Which of these steps are valid? Checking proposed lower bounds for the ²P energy of Kr³¹⁺

In Kr³¹⁺, N = 5 electrons move around a fixed nucleus of charge Z = 36. In atomic units their nonrelativistic Hamiltonian is H = Σ h_i + Σ 1/r_ij, with h = −½∇² − Z/r and the second sum over the 10 pairs. We bound E, the lowest energy with total spin S = 1/2, orbital angular momentum L = 1 and even parity, in the continuum and not just in a basis set. H conserves those and the z components of S and L, so we fix them all. States and levels of H always mean those of this sector. Working is shown rounded, but the final bounds have been verified in interval arithmetic from the exact integrals. Bounds on E are rounded outwards, and other bounds may be too. Some working uses unrounded values, so its last digits may not match, and a number printed as zero may only be small.

Shells and pairs
The levels of h are −Z²/2n², which is −648 for the K shell (1s) and −162 for the L shell (2s and 2p). Call everything orthogonal to them external, or X. There h ≥ −Z²/18 = −72.0. The lowest occupation of the shells is K²L³, with a one-electron energy of −(11/8)Z² = −1782. Its only ²P term comes from the configuration 1s² 2s 2p². Call it Φ. Here are the hydrogenic pair states, with the mean number of pairs that Φ has in each.
pair | number | ⟨r₁₂⟩ | ⟨1/r₁₂⟩
1s² ¹S | 1 | 0.06076 | 22.50
1s2s ¹S | 1/2 | 0.1714 | 8.346
1s2s ³S | 3/2 | 0.1739 | 6.765
1s2p ¹P° | 1 | 0.1419 | 9.355
1s2p ³P° | 3 | 0.1495 | 8.126
2s² ¹S | 0 | 0.2351 | 5.414
2s2p ¹P° | 3/2 | 0.1868 | 6.891
2s2p ³P° | 1/2 | 0.2474 | 4.781
2p² ¹S | 0 | 0.1898 | 7.805
2p² ³P | 1 | 0.2005 | 5.906
2p² ¹D | 0 | 0.1962 | 6.666
The pairs 2s² ¹S and 2p² ¹S have the same symmetry. The element between them is 0.05244 for r₁₂.

The upper bound
Summed over the pairs, the repulsion is 22.50 + (1/2)·8.346 + (3/2)·6.765 + 9.355 + 3·8.126 + (3/2)·6.891 + (1/2)·4.781 + 5.906 = 89.2, so the hydrogenic state has the energy −1692.8. With Z − q in place of Z in its orbitals, it has −(11/8)(Z² − q²) + 2.477(Z − q). That is least at q = 0.901, and gives E ≤ −1693.9. Hydrogenic orbitals with the separate charges 35.6 for 1s, 34.5 for 2s and 33.8 for 2p, made orthogonal in order of n, give E ≤ −1694.6.

A valid lower bound to start from
Bazley's inequality says that 1/r₁₂ ≥ Π(Π r₁₂ Π)⁻¹Π for any projector Π on pair states. For each pair we may choose Π according to where the other electrons are, since that commutes with everything that acts on the pair. Take Π to project on the KK, KL or LL pair states, whichever makes the number of K electrons 2. The resulting Hamiltonian conserves the occupation of the shells. With two K electrons, each pair within the K and L shells keeps a repulsion of 1/⟨r₁₂⟩. The exception is 2s² ¹S with 2p² ¹S, whose 2 × 2 matrix has to be inverted. That gives them 4.532 and 5.615, with −1.252 between them. All other pairs keep nothing.

Φ keeps a repulsion of 16.46 + (1/2)·5.834 + (3/2)·5.749 + 7.047 + 3·6.690 + (3/2)·5.352 + (1/2)·4.042 + 4.987 = 70.2, which gives an energy of −1711.8. Each other occupation that occurs in the sector has a floor under its energy.
occupation | one-electron energy ≥ | lowest term | repulsion kept | floor
K²L²X | −1692.0 | 1s² 2s² with 1s² 2p² ¹S | 43.8 | −1648.2
K²LX² | −1602.0 | 1s² 2s ²S | 28.0 | −1574.0
Of the remaining occupations that symmetry doesn't rule out, K²X³ has the lowest floor, −1495.5.
So −1711.9 ≤ E ≤ −1694.6. Here, as exercises, are some proposals for other steps that a proof might take. We set them knowing the answers, and any of them may be wrong on purpose. An operator inequality has to hold in every state, so one test function can refute it, but only an argument can confirm it.

Proposal 1
Give both ψ = 1s2s ³S and the excited pair ψ′ = 1s3s ³S some repulsion, with 1/r₁₂ ≥ 5.16|ψ⟩⟨ψ| + 1.7|ψ′⟩⟨ψ′|.
Check: The mean distances are 0.1739 and 0.3781, whose inverses are 5.75 and 2.64, so each term would be valid alone. But the two states have the same symmetry, and r₁₂ has an element of size 0.0493 between them. The sum is valid exactly if the 2 × 2 matrix of r₁₂ is at most diag(1/5.16, 1/1.7). The diagonal margins are 0.0199 and 0.210, and their geometric mean, 0.0646, has to be at least that element. So the step is valid. The second coefficient could go up to 1.99.

Proposal 2
Sharpen Bazley's inequality for the KL and LL pairs of Φ, by letting a pair that leaves its shells attract with strength κ = 32. Those pairs now lose Δ = 13.0 of their repulsion, and the parts of ψ/r₁₂ that leave their shells have a total squared norm of σ² = 235. The Schur complement cuts the loss to 1/(1/Δ + κ/σ²) = 4.69. Since −1648.2 − κ is still high enough, E ≥ −1703.6.
Check: The inequality for each pair is right. But a state pays κ once for every pair whose removal leaves the same shells as removing one of those pairs from K²L³. The lowest floor after paying is that of K²L²X, which has four such pairs, and falls to −1648.2 − 4·32 = −1776.2. So the step is unproved, and that floor is all that it gives.

Proposal 3
Suppose that an outer electron feels the screening potential 2/(r + 0.021). Make its levels exactly solvable, with 2/(r + 0.021) ≥ 0.8/r − 0.01/r².
Check: Multiplied by r²(r + 0.021), this says that 1.20r² − 0.00680r + 0.000210 ≥ 0. That needs 0.00680 to be at most 2√(1.20·0.000210) = 0.0317. So the step is valid. The last term lowers (l + ½)² by 0.02, to 2.23 for l = 1. So the 2p level is at least −(36 − 0.8)²/2(0.5 + √2.23)², or −156.

Proposal 4
Let the pair state ψ = 1s2s ¹S keep more, at the price of an attraction in every other pair state: 1/r₁₂ ≥ 6|ψ⟩⟨ψ| − κ(1 − |ψ⟩⟨ψ|), with κ = 10.
Check: This gives up 8.346 − 6 = 2.35 in ψ. Test it on f = [1 + c(r₁₂ − ⟨r₁₂⟩)]ψ, which keeps the electrons further apart and has ⟨ψ|f⟩ = 1. With u = ⟨r₁₂⟩⟨1/r₁₂⟩ − 1 = 0.430, its repulsion is ⟨1/r₁₂⟩ − 2cu + c²u⟨r₁₂⟩, and its weight outside ψ is c² times the variance of r₁₂, which is 0.00534. At the worst c, 3.38, we find that ψ must give up at least 0.430²/(0.430·0.171 + 10·0.00534) = 1.46. The step passes that test, but a test is no proof. For a sufficient condition, the Schur complement shows that it is enough to give up 1/(1/Δ + κ/σ²), where Δ = ⟨1/r₁₂⟩ − 1/⟨r₁₂⟩ = 2.51 and σ² = 108 is the variance of 1/r₁₂. That comes to 2.04, so the step is valid.

Proposal 5
For the pair state ψ = 1s2p ¹P°, use 1/r₁₂ ≥ w|ψ⟩⟨ψ| with w = (5/6)⟨1/r₁₂⟩.
Check: Here w = (5/6)·9.355 = 7.80. The sharpest test is the function f = r₁₂ψ, for which the left side is ⟨f|1/r₁₂|f⟩ = ⟨r₁₂⟩ = 0.142 and the right side is w⟨r₁₂⟩² = 0.157. So the step is false. The most that ψ can keep this way is 1/0.1419 = 7.05.

Proposal 6
Raise the floor under external d electrons. Count the d orbitals χ with radial part r² exp(−17r) along with the K and L shells. Then every d orbital orthogonal to all of these has ⟨h⟩ ≥ −49.7.
Check: χ has the weight 0.810 in 3d, at −72.0, and 0.083 in 4d, at −40.5. The combination of those two that is orthogonal to χ has ⟨h⟩ = −(0.083·72.0 + 0.810·40.5)/0.893 = −43.4. In the other direction, an orbital orthogonal to χ has a weight of at most 1 − 0.810 in 3d, and the rest is at −40.5 or above. So ⟨h⟩ ≥ −46.5 is valid, and so is the step.

Proposal 7
Turn a pair term into a one-electron term. If there are n 2p electrons, the number of pairs among them is at least 1.5n − 2.
Check: There are n(n − 1)/2 pairs. In Φ that is 1, against 1. Completing the square for any real n would need the constant 2²/2 = 2. But n is a whole number, and 1.5n − n(n − 1)/2 is then at most 2, which it reaches at n = 2. So the step is valid.